A two-electron GaSb quantum dot in a magnetic field

Two electrons move in a continuous plane with ħω₀ = 10 meV of parabolic confinement and a perpendicular field of 6 T. GaSb is modelled by one band with m* = 0.041, dielectric constant 15.7 and |g*| = 9, taking 1 hartree = 27211.4 meV and μ_B = 0.057884 meV/T as exact. Is the ground state a singlet or a triplet?

Bounds on ε, on energies and on the fields at which levels change order are rounded outwards (lower ones down, upper ones up). Percentages come from the printed bounds.

In meV, ½ħω_c = 0.057884 × 6/0.041 = 8.470829, ħω = √(10² + 8.470829²) = 13.10553, and the effective hartree is 27211.4 × 0.041/15.7² = 4.526218. So the relative motion is p² + r²/4 + λ/r with λ = √(4.526218/13.10553) = 0.5876794. If λ/r raises its lowest level of angular momentum m by ε, the energy is 13.10553(2 + m + ε) − 8.470829m, less 9 × 0.057884 × 6 = 3.12574 for the triplets of odd m. Only m ≥ 0 can win.

In the free state, Bazley gives ε ≥ min(λ/⟨r⟩, 2), and first order ε ≤ λ⟨r⟩/(2m + 1). The tangent 1/r ≥ 3/2a − r²/2a³ leaves an oscillator.
m | ⟨r⟩ | Bazley | a | tangent | first order
0 | √(π/2) | 0.468 | 1.6 | 0.5509 + 1(√0.7130 − 1), so 0.395 | 0.737
1 | (3/2)√(π/2) | 0.312 | 2.1 | 0.4198 + 2(√0.8731 − 1), so 0.288 | 0.369
2 | (15/8)√(π/2) | 0.250 | 2.5 | 0.3526 + 3(√0.9248 − 1), so 0.237 | 0.277

Now let f be that state times n powers of r. Rayleigh–Ritz gives upper bounds, and the inner projection λ/r ≥ λ|g⟩⟨g|r|g⟩⁻¹⟨g|, on the functions g = (free Hamiltonian − energy)f, gives lower ones.
m | at λ = 0 | simple bounds | n = 8
0 | 26.211 | [32.344, 35.870] | [34.56876, 34.56877]
1 | 27.720 | [31.808, 32.556] | [32.40527, 32.40528]
2 | 35.480 | [38.756, 39.111] | [39.05101, 39.05102]
The tangent at a = 2.9 puts m = 3 above 39.694 even with the Zeeman term, and rises by about 4.3 for each further m. So the ground state is the m = 1 triplet, with the m = 0 singlet 2.16348 to 2.16350 meV higher. Of the listed m, the simple bounds would leave m = 0 and 1 open.

The first five m have these energies at other fields, where a higher m may lie lower.
B (T) | ħω | λ | m = 0 | m = 1 | m = 2 | m = 3 | m = 4
0 | √(100 + 0²) = 10.00 | 0.6728 | [27.170, 27.171] | [34.075, 34.076] | [43.112, 43.113] | [52.610, 52.611] | [62.290, 62.291]
1.5 | √(100 + 2.1177²) = 10.222 | 0.6654 | [27.703, 27.704] | [31.888, 31.889] | [39.799, 39.800] | [46.613, 46.614] | [55.176, 55.177]
3 | √(100 + 4.235²) = 10.86 | 0.6456 | [29.234, 29.235] | [31.034, 31.035] | [38.215, 38.216] | [42.752, 42.753] | [50.606, 50.607]
9 | √(100 + 12.71²) = 16.17 | 0.5291 | [41.741, 41.742] | [36.332, 36.333] | [43.236, 43.237] | [41.365, 41.366] | [49.108, 49.109]
12 | √(100 + 16.94²) = 19.67 | 0.4797 | [49.832, 49.833] | [41.596, 41.597] | [49.193, 49.194] | [44.958, 44.959] | [53.489, 53.490]
18 | √(100 + 25.41²) = 27.31 | 0.4071 | [67.182, 67.183] | [53.961, 53.962] | [63.587, 63.588] | [55.261, 55.262] | [66.000, 66.001]

These selected pairs of levels provably change order:
m | n | between (T) | width/upper end | time
0 and 1 | 2 | 4.257 and 4.316 | 1.4% | 0.31 s
0 and 1 | 3 | 4.2754 and 4.2789 | 0.082% | 0.33 s
0 and 1 | 4 | 4.27631 and 4.27659 | 0.0065% | 0.29 s
0 and 1 | 6 | 4.27637 and 4.27638 | 0.00023% | 0.28 s
1 and 3 | 8 | 24.21702 and 24.21703 | 4.1×10⁻⁵% | 0.29 s